Raising a 2-RDM bound without knowing the answer: 10 electrons in 8 orbitals of the molecule O=C(Cl)CO with its O1–C2 bond stretched to 2.75 Å

The molecule C₂H₃ClO₂ (SMILES O=C(Cl)CO, with its heavy atoms numbered from the left), with its O1–C2 bond stretched from 1.19 to 2.75 Å. Bond lengths in Å: C2–Cl 1.75. We keep 10 electrons in 8 atom-centred combinations of RHF/6-31G orbitals, and freeze the other 38. They are 1 = sp(C2), 2 = sp(C2→Cl), 3 = sp(Cl→C2), 4 = p(O1), 5 = p′(O1), 6 = px(Cl), 7 = p(C2), 8 = p′′(O1).

H = Σ h_pq E_pq + ½ Σ (pq|rs)(E_pq E_rs − δ_qr E_ps), where E_pq = a_p†a_q + b_p†b_q, and a and b annihilate up and down electrons. Our bounds are for this finite model, defined by these rounded integrals, with h_pq = h_qp, (pq|rs) = (qp|rs) = (rs|pq) and all others zero. Repulsion integrals under 2 were replaced by their mean field. All energies are in millihartree.
h11 = −3386, h22 = −3405, h33 = −3207, h44 = −3795, h55 = −3793, h66 = −2861, h77 = −3083, h88 = −3838, h12 = −181, h13 = −86, h15 = −3, h18 = −13, h23 = −392, h24 = −1, h25 = −5, h28 = 6, h35 = 2, h46 = 1, h47 = 4, h57 = 2, h58 = −1, h67 = −66
(11|11) = 671, (11|22) = 559, (11|33) = 296, (11|44) = 226, (11|55) = 226, (11|66) = 245, (11|77) = 553, (11|88) = 241, (22|22) = 747, (22|33) = 410, (22|44) = 181, (22|55) = 181, (22|66) = 313, (22|77) = 592, (22|88) = 190, (33|33) = 640, (33|44) = 139, (33|55) = 139, (33|66) = 509, (33|77) = 321, (33|88) = 143, (44|44) = 800, (44|55) = 718, (44|66) = 131, (44|77) = 185, (44|88) = 720, (55|55) = 797, (55|66) = 131, (55|77) = 185, (55|88) = 718, (66|66) = 536, (66|77) = 266, (66|88) = 134, (77|77) = 611, (77|88) = 194, (88|88) = 800
(12|12) = 61, (13|13) = 4, (17|17) = 80, (18|18) = 2, (23|23) = 13, (26|26) = 2, (27|27) = 50, (36|36) = 45, (37|37) = 2, (45|45) = 40, (48|48) = 40, (58|58) = 40, (67|67) = 2
(11|12) = −2, (11|13) = 22, (11|23) = −8, (11|67) = −9, (22|12) = 48, (22|13) = 10, (22|18) = 4, (22|23) = 18, (22|25) = −3, (22|28) = −4, (22|47) = −2, (22|67) = −3, (33|12) = 40, (33|13) = −22, (33|23) = 27, (33|28) = −2, (33|38) = 3, (33|67) = 2, (44|12) = −8, (44|13) = 6, (44|15) = 2, (44|18) = 17, (44|28) = −2, (44|47) = −4, (55|12) = −8, (55|13) = 6, (55|15) = 2, (55|18) = 17, (55|28) = −2, (55|47) = −3, (66|12) = 28, (66|13) = −18, (66|23) = 8, (66|28) = −2, (66|38) = 2, (66|67) = −3, (77|12) = 17, (77|13) = 14, (77|18) = 2, (77|23) = 2, (77|25) = −2, (77|28) = −2, (77|47) = −2, (77|67) = −8, (88|12) = −9, (88|13) = 6, (88|15) = 2, (88|18) = 19, (88|28) = −2, (88|47) = −3
(12|13) = −8, (12|18) = 2, (12|23) = 10, (12|67) = 3, (14|48) = 2, (16|17) = −3, (16|36) = −2, (17|26) = 4, (17|27) = 29, (17|36) = 8, (17|37) = 6, (17|48) = −2, (23|67) = 4, (26|27) = 4, (26|36) = 2, (26|37) = 2, (27|36) = 12, (27|37) = 3, (36|37) = 5

We want a good lower bound on the energy E of the lowest singlet, and will compare with a trial state only at the end. The variational 2-RDM (two-electron reduced density matrix) lower bound, or bootstrap, is a semidefinite program. Its unknowns are the one- and two-body moments (expectation values), and it minimizes ⟨H⟩ under conditions that the true state meets. The moments that it finds, the minimizer, need not be those of any state. They can be taken real, and averaged over spin rotations. We start with the sum rules ⟨N⟩ = 10, ⟨E_pq N⟩ = 10⟨E_pq⟩ and ⟨S²⟩ = 0, and with ⟨O†O⟩ ≥ 0 for every O that removes two electrons (the P condition), adds two (Q) or moves one (G). At each step we try further conditions, going on to larger ones, up to a limit, if none gains much. We shortlist them by their results, and from that list keep the cheapest that gains at least three quarters as much as the best.

For orbital 1, say, n1 = E11, m1 = 2 − n1, q1 = n1 − 1, S1 is its spin, and z1 and s1 project on zero and single occupation. Numbers are computed in floating point unless they are called proved. Proved bounds are rounded outwards. Unproved energies and gains can be off by 1 in their last digit, as we round them so that they add up. Working uses the printed numbers, an expectation value given without working uses the unrounded moments, and a 0 may be a small number rounded.

Step 1. P, Q and G give −20670.057. We show a few of the moments, rounded, in units of 10⁻⁴.
moment | meaning | minimizer
q1 | excess electrons in sp(C2) | 2408
q4 | excess electrons in p(O1) | 2192
q7 | excess electrons in p(C2) | −1808
q2q3 | excess electrons in sp(C2→Cl) times excess electrons in sp(Cl→C2) | −3923
q4q7 | excess electrons in p(O1) times excess electrons in p(C2) | −2046
q1q4 | excess electrons in sp(C2) times excess electrons in p(O1) | 1928
S1·S8 | spin correlation of sp(C2) and p′′(O1) | −4428
S2·S3 | spin correlation of sp(C2→Cl) and sp(Cl→C2) | −4178
S4·S7 | spin correlation of p(O1) and p(C2) | −3495
E32 | an electron from sp(C2→Cl) to sp(Cl→C2) | 9265
E81E74 | electrons from sp(C2) to p′′(O1) and from p(O1) to p(C2) | −5555
E32E76 | electrons from sp(C2→Cl) to sp(Cl→C2) and from px(Cl) to p(C2) | 4248

Erdahl's T1 condition is ⟨O†O + OO†⟩ ≥ 0 for any sum O of products of three annihilators. The three-body terms cancel. T2 is like T1, but for products of a creator followed by two annihilators. The negative eigenvalues of the whole T1 matrix, over spin orbitals, add up to −8735 in those units, with most weight on products of the orbitals 188 (9%), 118 (8%), 447 (7%) and 448 (7%). Those of T2 add up to −48114, led by 4†18 (6%), 8†47 (5%), 4†17 (4%) and 1†47 (3%).

To find the numbered tests, we scan thousands of simple inequalities at the minimizer, and pick a few that it breaks, favouring short ones with a large estimated gain.

T2′ extends T2 by letting each of its two squares add its own single annihilators, on any of the same orbitals, to O.
(1) This tests the amplitude for moving two electrons from p(O1) to sp(C2) and p′′(O1) with the T2′ operators u = E14a4, v = q1a8 and w = q4a8, writing (u,v) for ⟨u†v + vu†⟩.
(u,u) = ⟨½ − ½ s4 − ½ q1q4⟩ = 5000 − ½(7042) − ½(1928) = 515
(v,v) = ⟨1 − s1⟩ = 10000 − 7407 = 2593
(w,w) = ⟨1 − s4⟩ = 10000 − 7042 = 2958
(u,v) = ⟨½ E14E84⟩ = ½(−1913) = −956.5
(u,w) = ⟨−E14E84⟩ = 1913
(v,w) = ⟨q1q4⟩ = 1928
For O = 2u + v − w, (O,O) = 4(515) + 2593 + 2958 + 4(−956.5) − 4(1913) − 2(1928) = −7723, which is impossible.

(2) X = q4 + q8 − m5, the electrons in p(O1), p′(O1) and p′′(O1) less 4, takes integer values, so X² ≥ X.
⟨X⟩ = ⟨q4 + q8 − m5⟩ = 2192 + (−216) − 857 = 1119
⟨X²⟩ = ⟨2 + m5 − s4 + 2 z5 − s8 − 2 q4m5 + 2 q4q8 − 2 m5q8⟩ = 20000 + 857 − 7042 + 2(97) − 7730 − 2(837) + 2(−1690) − 2(279) = 667
⟨½X(X − 1)⟩ = ½(667) − ½(1119) = −226, which is impossible.

Braces limit O to some orbitals. Three sets in braces give the orbitals for each of O's three factors. Doublet or quartet limits O to that spin. We can ask that a few orbitals have a positive reduced density matrix, with only the electron numbers and spins that the other orbitals can complete. Its higher moments are new unknowns, shared with any other condition on those orbitals.
A condition's cost is its number of Lagrange multipliers: one for an equation or inequality, and r(r + 1)/2 for each spin block with r rows, which makes 6304 for P, Q and G. Its least eigenvalue is that of its matrix at the current minimizer, in the moments' units, with a row for each distinct product of operators. Its gain is the rise in the bound when we add it and solve again. A density matrix has a row for each allowed state. Higher moments are chosen to make the least eigenvalue as large as possible, even where kept conditions share them.
To search for good orbitals for a type of condition, we estimate the gains of many choices, solve with up to three of the most promising, and list the best. Other candidates may just take the orbitals of a numbered test. In all we solve with 13 conditions, and list 9.
condition | cost | least eigenvalue | gain
(2) alone | 1 | – | 1.325
density matrix of {4,5,8} | 105 | −4.7 | 1.325
T2′ on {1,4}†{1,4}{4,8} | 231 | −1171 | 0.659
quartet T2 on {1,4,5,8} | 300 | −382 | 0.886
(1) for every choice of orbitals | 336 | – | 0.462
T2 on {1,4}†{1,4}{1,4,7,8} | 355 | −1114 | 0.670
T1 on {1,7}{2,7}{3,6,7,8} | 380 | −134 | 1.671
T2 on {1,2,3} | 423 | −100 | 1.102
quartet T1 on {1,2,3,5,6,7,8} | 630 | −39 | 0.196
We keep (2) alone, and the bound rises to −20668.732.

Step 2. From here on we mostly pick moments that have changed a lot, or that a test below depends on.
moment | meaning | last minimizer | minimizer
q4 | excess electrons in p(O1) | 2192 | 1902
s4 | p(O1) singly occupied | 7042 | 7193
q1q8 | excess electrons in sp(C2) times excess electrons in p′′(O1) | −1862 | −1931
E81 | an electron from sp(C2) to p′′(O1) | −3773 | −4043
E14E84 | electrons from p(O1) to sp(C2) and from p(O1) to p′′(O1) | −1913 | −2115

The negative eigenvalues of T1 add up to −9335, led by 188 (11%), 118 (8%), 447 (7%) and 448 (7%). Those of T2 add up to −49911, led by 4†18 (6%), 8†47 (5%), 4†17 (4%) and 1†47 (4%).

(3) This tests the amplitude for moving two electrons from p(O1) to sp(C2) and p′′(O1) with the T2′ operators u = E48a1, v = q1a4 and w = q8a4.
(u,u) = ⟨½ − ½ q1q4 + ½ q1q8 − ½ q4q8 − 2 S4·S8⟩ = 872
(v,v) = ⟨1 − s1⟩ = 2649
(w,w) = ⟨1 − s8⟩ = 2230
(u,v) = ⟨−½ E14E84⟩ = 1057
(u,w) = ⟨−½ E14E84⟩ = 1057
(v,w) = ⟨q1q8⟩ = −1931
For O = u − v − w, (O,O) = 872 + 2649 + 2230 − 2(1057) − 2(1057) + 2(−1931) = −2339, which is impossible.

(4) X = q1 + q8, the electrons in sp(C2) and p′′(O1) less 2, takes integer values, so X² ≥ X.
⟨X⟩ = ⟨q1 + q8⟩ = 2448 + (−315) = 2133
⟨X²⟩ = ⟨2 − s1 − s8 + 2 q1q8⟩ = 20000 − 7351 − 7770 + 2(−1931) = 1017
⟨½X(X − 1)⟩ = ½(1017) − ½(2133) = −558, which is impossible.

(5) An odd number of electrons in p′(O1), px(Cl) and p(C2) leaves a net spin. With Y = 2 q4 − m5 − m6 + q7 and T = S5 + S6 + S7, Y + 2Tz is odd, so its square is at least 1, and averaging over rotations gives 3Y² + 4T² ≥ 3.
⟨Y²⟩ = ⟨5 + m5 + m6 − 4 s4 + 2 z5 + 2 z6 − s7 − 4 q4m5 − 4 q4m6 + 4 q4q7 + 2 m5m6 − 2 m5q7 − 2 m6q7⟩ = 2440
⟨T²⟩ = ⟨¾ s5 + ¾ s6 + ¾ s7 + 2 S5·S6 + 2 S5·S7 + 2 S6·S7⟩ = 5195
⟨3Y² + 4T² − 3⟩ = 3(2440) + 4(5195) − 30000 = −1900, which is impossible.

We solve with 14 conditions, and list 11.
condition | cost | least eigenvalue | gain
density matrix of {1,8} | 15 | −70 | 0.601
(4) for every choice of orbitals | 28 | – | 1.072
(3) for every choice of orbitals | 336 | – | 0.453
T1 on {1,7}{2,7}{3,6,7,8} | 380 | −170 | 1.952
T2 on {1,2,3} | 423 | −100 | 1.105
T2 on {1,4,8} | 423 | −1300 | 0.907
T2′ on {1,4,8}†{1,4}{4,8} | 423 | −1394 | 1.034
T1 on {1,2,3,6,7} | 875 | −94 | 4.582
density matrix of {4,5,6,7} | 902 | −5.1 | 1.226
T2′ on {1,4,8}†{4,7,8}{1,4,7,8} | 1602 | −1518 | 1.480
T1 on {2,6,7}{1,3,6,8}{1,6,7,8} | 1621 | −278 | 4.943
We keep T1 on {1,2,3,6,7}, and the bound rises to −20664.150.

Step 3. The unit is now 10⁻³.
moment | meaning | last minimizer | minimizer
q8 | excess electrons in p′′(O1) | −31 | −63
s4 | p(O1) singly occupied | 719 | 673
q4m6 | excess electrons in p(O1) times holes in px(Cl) | 47 | 59
q4q7 | excess electrons in p(O1) times excess electrons in p(C2) | −188 | −216
E32 | an electron from sp(C2→Cl) to sp(Cl→C2) | 928 | 932

The negative eigenvalues of T1 add up to −822, led by 188 (11%), 118 (8%), 447 (7%) and 178 (6%). Those of T2 add up to −4777, led by 4†18 (6%), 8†47 (5%), 4†17 (4%) and 1†47 (4%).

(6) X = m5 + m6 − q4 − q7, or 6 less the electrons in p(O1), p′(O1), px(Cl) and p(C2), takes integer values, so X² ≥ X.
⟨X⟩ = ⟨m5 + m6 − q4 − q7⟩ = 99 + 122 − 226 − (−162) = 157
⟨X²⟩ = ⟨2 + m5 + m6 − s4 + 2 z5 + 2 z6 − s7 − 2 q4m5 − 2 q4m6 + 2 q4q7 + 2 m5m6 − 2 m5q7 − 2 m6q7⟩ = 2000 + 99 + 122 − 673 + 2(13) + 2(1) − 734 − 2(95) − 2(59) + 2(−216) + 2(15) − 2(−14) − 2(52) = 56
⟨½X(X − 1)⟩ = ½(56) − ½(157) = −50.5, which is impossible.

Occupation probabilities are only the diagonal of a density matrix: each pattern of up and down electrons on the orbitals gets a nonnegative probability.
We solve with 14 conditions, and list 9.
condition | cost | least eigenvalue | gain
(6) alone | 1 | – | 0.487
occupation probabilities of {1,4,8} | 36 | −1.5 | 0.447
quartet T2 on {1,4,7,8} | 300 | −60 | 1.171
density matrix of {1,4,5,8} | 902 | −2.6 | 5.703
density matrix of {4,5,6,7} | 902 | −0.45 | 0.709
quartet T1 | 1596 | −2.3 | 0.183
T2′ on {1,4,7,8}†{4,8}{1,4,7,8} | 1806 | −148 | 1.371
T1 on {1,4,5,6,7,8} | 2695 | −86 | 2.174
T2′ on {1,4,6,7,8}†{1,4,7,8}{1,4,7,8} | 4560 | −159 | 1.974
We keep the density matrix of {1,4,5,8}, and the bound rises to −20658.447.

Step 4.
moment | meaning | last minimizer | minimizer
s4 | p(O1) singly occupied | 673 | 780
S1·S4 | spin correlation of sp(C2) and p(O1) | −244 | −306
S5·S7 | spin correlation of p′(O1) and p(C2) | −50 | −9
E21 | an electron from sp(C2) to sp(C2→Cl) | 99 | 106
E31 | an electron from sp(C2) to sp(Cl→C2) | 150 | 164

The negative eigenvalues of T1 add up to −315, led by 238 (7%), 123 (5%), 147 (5%) and 237 (5%). Those of T2 add up to −1966, led by 8†17 (4%), 1†48 (3%), 8†47 (3%) and 1†47 (2%).

We solve with 12 conditions, and list 10.
condition | cost | least eigenvalue | gain
density matrices of {1,2,3,7} and {1,2,3,8} | 1804 | −0.22 | 2.836
T1 on {1,4,5,6,7,8} | 2695 | −17 | 0.272
T2 on {1,2,3,4,5,7,8}†{1,2,8}{1,3,8} | 5754 | −6.7 | 0.879
T1 on {1,2,3,6,7}{1,3,4,6,7,8}{2,3,4,6,7,8} | 6735 | −20 | 2.172
T1 on {1,2,3,4,6,7,8} | 6958 | −21 | 2.177
T2′ on {1,2,3,6,7}†{1,2,6,7}{1,2,3,6,7} | 9790 | −8.9 | 2.603
T2′ on {1,2,3,6,7} | 10455 | −8.9 | 2.629
T2 on {1,2,3,6,7}†{3,6,7}{1,2,4,6,7,8} | 15730 | −3.6 | 1.286
all of T1 | 15792 | −23 | 2.789
T2 on {1,2,3,6,7}†{1,2,3,6,7,8}{1,2,3,6,7,8} | 19140 | −7.4 | 1.921
We keep the density matrices of {1,2,3,7} and {1,2,3,8}, and the bound rises to −20655.611.

Step 5. The unit is now 10⁻⁴.
moment | meaning | last minimizer | minimizer
q7 | excess electrons in p(C2) | −1024 | −463
s4 | p(O1) singly occupied | 7800 | 8578
s8 | p′′(O1) singly occupied | 7867 | 8547
E21 | an electron from sp(C2) to sp(C2→Cl) | 1056 | 1104
E31 | an electron from sp(C2) to sp(Cl→C2) | 1641 | 1776

The negative eigenvalues of T1 add up to −3466, led by 477 (8%), 778 (7%), 188 (6%) and 118 (6%). Those of T2 add up to −19771, led by 8†47 (4%), 1†47 (4%), 7†18 (4%) and 4†18 (3%).

condition | cost | least eigenvalue | gain
quartet T1 | 1596 | −21 | 0.020
all of T1 | 15792 | −347 | 1.319
quartet T2 | 25200 | −349 | 0.532
We keep all of T1, and the bound rises to −20654.292.

We stop here, as the conditions' gains have become small next to their total so far.

How much is still missing? The bound has risen by 15.765, while the sum of T2's negative eigenvalues, in units of 10⁻³, has gone from −4811 to −202. But that sum can't see what T2 itself misses, so a small one doesn't mean a small gap. To know, we need an upper bound.
A configuration lists the number of electrons in each orbital. The upper bound comes from a trial state, here the lowest singlet eigenvector, at −20651.443. Its main configurations, with their weights rounded down, are 11112211 46.1%, 10212211 22.0%, 12012211 11.0%, 20112211 3.3%, 11112121 2.3%, 10212121 2.3%. So the gap was 18.614 and is now 2.849, with 85% of it closed.

These five additions cost 19374. Leaving out each addition in turn would lose 0.000, 0.000, 2.482, 1.366 and 1.319. So T1 on {1,2,3,6,7}, for one, could now be dropped. For comparison, P, Q and G would leave 6.981 with all of T1 at a cost of 15792, or 4.645 with all of T2′ at a cost of 164856.

For the conditions that we kept, the Lagrange multipliers write H as a constant plus terms with nonnegative expectation values (a sum-of-squares certificate, too long to print). Rounding them and the trial state, checking in exact arithmetic and rounding the result outwards proves −20654.293 ≤ E ≤ −20651.443.
Evaluating the certificate in the trial state shows where the remaining gap is, rounded so as to add up: 0.020 in P, 0.291 in Q, 0.882 in G, 0.325 in the density matrix of {1,4,5,8}, 0.234 in the density matrices of {1,2,3,7} and {1,2,3,8} and 1.097 in all of T1. The other conditions have under 0.001 each.